Partition function of an Ising spin glass on a bipyramid over a 5-gon

Spins σ = ±1 on sites a to g have H = −ΣJσσ′ over 15 bonds.
J = 1: ac, ad, ae, bc, de, dg, ef
J = −1: bf, bg, cd, fg
J = 2: ab, af, eg
J = −2: cg
Bound ln Z at kT = 3.

Bounds are rounded outwards (lower ones down, upper ones up), and the gaps between them come from the printed numbers.

As a trial state, keep only the tree ab, af, bc, cg, dg, eg. Correlations multiply along it, with t₁ = tanh(1/3) = 0.3215 and t₂ = tanh(2/3) = 0.5828, so the other bonds' J⟨σσ⟩ are: ac via b, t₁t₂; ad via bcg, −t₁²t₂²; ae via bcg, −t₁t₂³; bf via a, −t₂²; bg via c, t₁t₂; cd via g, t₁t₂; de via g, t₁t₂; ef via gcba, −t₁t₂⁴; fg via abc, t₁t₂³. Gibbs–Bogoliubov adds (4t₁t₂ − t₂² − t₁²t₂² − t₁t₂⁴)/T to 7 ln 2 + 4 ln cosh(2/3) + 2 ln cosh(1/3), so ln Z ≥ 5.903. Retuning the tree's correlations gives 6.027, with dg moving most, to 0.62.

If a random tree contains each bond with probability ρ, then H is the mean of tree models with couplings J/ρ, and convexity bounds ln Z from above. With the three trees
ac, ad, bc, bf, bg, de
ab, af, cg, dg, ef, eg
ab, ae, cd, cg, eg, fg
equally likely, ln Z ≤ 7 ln 2 + (17/3) ln cosh(1) + (1/3) ln cosh(2) ≤ 7.752. Weighting all spanning trees by Π|J| makes ρ = |J| times the effective resistance: it runs from 85/261 on ac to about 0.54 on cg. The unrounded values give 7.736.

Any n sites can hold Σρ ≤ n − 1, and within that limit the best ρ evens out |J|/ρ. The densest part is the whole graph, with Σ|J| = 19 for six tree bonds. So ln Z ≤ 7 ln 2 + 6 ln cosh(19/18) ≤ 7.713, whatever the signs.

Splitting Z by the relative signs of some spins merges them into one, which feels the sum of their fields. Each line bounds one branch's ln Z with its own best ρ, after any constant ΣJσσ′/T among the merged spins.
a = g: field b − c + 2d + 3e + f; 6 ln 2 + 2 ln cosh(1) + 3 ln cosh(7/9) ≤ 5.855
a = −g: field 3b + 3c − e + 3f; 6 ln 2 + 3 ln cosh(11/9) + 2 ln cosh(2/3) ≤ 6.411
a = g = f: field −c + 2d + 4e; 1/3 + 5 ln 2 + ln cosh(4/3) + ln cosh(1) + ln cosh(2/3) + ln cosh(1/3) ≤ 5.203
a = g = −f: field 2b − c + 2d + 2e; −1/3 + 5 ln 2 + 4 ln cosh(5/6) ≤ 4.386
a = −g = f: field 2b + 3c; 1 + 5 ln 2 + 2 ln cosh(1) + 2 ln cosh(1/3) ≤ 5.443
a = −g = −f: field 4b + 3c − 2e; −1 + 5 ln 2 + 2 ln cosh(4/3) + 2 ln cosh(2/3) ≤ 4.296
a = g = f = c: field b + d + 4e; 4 ln 2 + ln cosh(4/3) + ln cosh(2/3) + ln cosh(1/3) ≤ 3.742
a = g = f = −c: field −b + 3d + 4e; 2/3 + 4 ln 2 + 2 ln cosh(4/3) + ln cosh(1/3) ≤ 4.909
a = g = −f = c: field 3b + d + 2e; −2/3 + 4 ln 2 + ln cosh(1) + 2 ln cosh(2/3) ≤ 2.955
a = g = −f = −c: field b + 3d + 2e; 4 ln 2 + 2 ln cosh(1) + ln cosh(1/3) ≤ 3.695
a = −g = f = c: field 3b − d; 2 + 4 ln 2 + ln cosh(1) + 2 ln cosh(1/3) ≤ 5.316
a = −g = f = −c: field b + d; 4 ln 2 + 3 ln cosh(1/3) ≤ 2.937
a = −g = −f = c: field 5b − d − 2e; 4 ln 2 + ln cosh(5/3) + 2 ln cosh(2/3) ≤ 4.197
a = −g = −f = −c: field 3b + d − 2e; −2 + 4 ln 2 + ln cosh(1) + 2 ln cosh(2/3) ≤ 1.622
The table sums Z over the branches, giving each its own retuned tree for the lower bound. The spins are picked greedily for the upper bound, in an untimed search. Gaps are relative to ln Z − 7 ln 2, which by enumeration is 1.404.
spins merged | ln Z ≥ | ln Z ≤ | gap | time
ag | 6.187 | 6.865 | 48% | 0.06 s
agf | 6.234 | 6.340 | 7.5% | 0.09 s
agfc | 6.249 | 6.275 | 1.9% | 0.1 s

Of ten rings of 3 bonds, abf, acd, bfg and efg are frustrated; of 20 rings of 4 bonds, 12 are frustrated. Enumeration gives the levels −11 (×4), −9 (×8), −7 (×6), −5 (×10), … and ln Z = 6.256. Bethe's choice ρ = 1 gives 6.282, which the bounds already show to be too high. At other temperatures, without branching, ln Z is bounded as follows.
T | tree ≥ | exact | reweighted ≤
12 | 4.91 | 4.95 | 5.06
6 | 5.13 | 5.23 | 5.66
3/2 | 8.94 | 9.25 | 13.45
3/4 | 16.06 | 16.19 | 26.03